Shooting with a truncated series for a quadratic-plus-quartic potential in two dimensions

(a) A particle in two dimensions has H = −∇² + V with V = r⁴/10 + r²/4 (ħ²/2m = 1). E₀ is its lowest energy. Enclose E₀ with a few terms of a Taylor series.
(b) E₀ is its lowest energy with angular momentum ℓ = 1. The rest is as in (a).
(c) E₀ is its lowest energy with angular momentum ℓ = 3. The rest is as in (a).

Bounds are rounded outwards (lower ones down, upper ones up). Gaps and percentages come from the rounded numbers as printed.

(a) The ground state has no node, so work among radial states. Here ∇²ψ = ψ″ + ψ′/r, with weight r.

Solve (H − E)Pφ = 0 by a series P = Σcₙrⁿ with c₀ = 1, and cut it off, leaving (H − E)Pφ = Rφ. If P > 0 and R ≥ 0, Barta's inequality gives E₀ ≥ E. If R ≤ 0 up to a first zero of P, then Pφ cut off there is a trial state, and E₀ ≤ E.

With E = 13/10 and φ = e^(−r²/2), n²cₙ = (2n − 33/10)cₙ₋₂ − (3/4)cₙ₋₄ + (1/10)cₙ₋₆. So c₂ = (7/10)/4 = 7/40 and c₄ = (329/400 − 3/4)/16 = 29/6400. Stopping there,
  P = 29r⁴/6400 + 7r²/40 + 1 > 0
  R = 29r⁸/64000 + 361r⁶/25600 + 523r⁴/64000 ≥ 0
so E₀ ≥ 13/10 = 1.3.

With E = 5/3 and φ = e^(−r²/2), n²cₙ = (2n − 11/3)cₙ₋₂ − (3/4)cₙ₋₄ + (1/10)cₙ₋₆. So c₂ = (1/3)/4 = 1/12 and c₄ = (13/36 − 3/4)/16 = −7/288. Stopping there,
  P(4) = 1 + 4/3 − 56/9 < 0
  −R = 7r⁸/2880 − 17r⁶/640 + 713r⁴/4320 = (7/2880)r⁴(r² − 153/28)² + 17897r⁴/193536 ≥ 0 up to r = 4
so E₀ ≤ 5/3 < 1.67.

So 1.30 ≤ E₀ ≤ 1.67, a gap of 26% of the zero-point energy. Numerically (uncertified) E₀ ≈ 1.412. On the same scale the lower bound misses it by 7.9%, and the upper by 18%.

(b) Writing ψ = re^(iθ)f(r) makes f a radial function in 4 dimensions, with ∇²f = f″ + 3f′/r and weight r³.

With E = 11/4 and φ = e^(−r²/2), n(n + 2)cₙ = (2n − 11/4)cₙ₋₂ − (3/4)cₙ₋₄ + (1/10)cₙ₋₆. So c₂ = (5/4)/8 = 5/32 and c₄ = (105/128 − 3/4)/24 = 3/1024. Stopping there,
  P = 3r⁴/1024 + 5r²/32 + 1 > 0
  R = 3r⁸/10240 + 55r⁶/4096 + 203r⁴/20480 ≥ 0
so E₀ ≥ 11/4 = 2.75.

With E = 17/5 and φ = e^(−r²/2), n(n + 2)cₙ = (2n − 17/5)cₙ₋₂ − (3/4)cₙ₋₄ + (1/10)cₙ₋₆. So c₂ = (3/5)/8 = 3/40 and c₄ = (69/200 − 3/4)/24 = −27/1600. Stopping there,
  P(4) = 1 + 6/5 − 108/25 < 0
  −R = 27r⁸/16000 − 129r⁶/6400 + 811r⁴/8000 = (27/16000)r⁴(r² − 215/36)² + 31631r⁴/768000 ≥ 0 up to r = 4
so E₀ ≤ 17/5 = 3.4.

So 2.75 ≤ E₀ ≤ 3.40, a gap of 21% of the height above the bottom of the well. Numerically (uncertified) E₀ ≈ 3.075. On the same scale the lower bound misses it by 11%, and the upper by 11%.

(c) Writing ψ = r³e^(3iθ)f(r) makes f a radial function in 8 dimensions, with ∇²f = f″ + 7f′/r and weight r⁷.

With E = 20/3 and φ = e^(−3r²/4), n(n + 6)cₙ = (3n − 2/3)cₙ₋₂ − 2cₙ₋₄ + (1/10)cₙ₋₆. So c₂ = (16/3)/16 = 1/3 and c₄ = (34/9 − 2)/40 = 2/45. Stopping there,
  P = 2r⁴/45 + r²/3 + 1 > 0
  R = r⁸/225 − r⁶/18 + 11r⁴/54 = (1/225)r⁴(r² − 25/4)² + 13r⁴/432 ≥ 0
so E₀ ≥ 20/3 > 6.66.

With E = 36/5 and φ = e^(−r²/2), n(n + 6)cₙ = (2n − 16/5)cₙ₋₂ − (3/4)cₙ₋₄ + (1/10)cₙ₋₆. So c₂ = (4/5)/16 = 1/20 and c₄ = (6/25 − 3/4)/40 = −51/4000. Stopping there,
  P(4) = 1 + 4/5 − 408/125 < 0
  −R = 51r⁸/40000 − 233r⁶/16000 + 497r⁴/10000 = (51/40000)r⁴(r² − 6)² + 59r⁶/80000 + 19r⁴/5000 ≥ 0 up to r = 4
so E₀ ≤ 36/5 = 7.2.

So 6.66 ≤ E₀ ≤ 7.20, a gap of 7.8% of the height above the bottom of the well. Numerically (uncertified) E₀ ≈ 6.934. On the same scale the lower bound misses it by 4.0%, and the upper by 3.8%.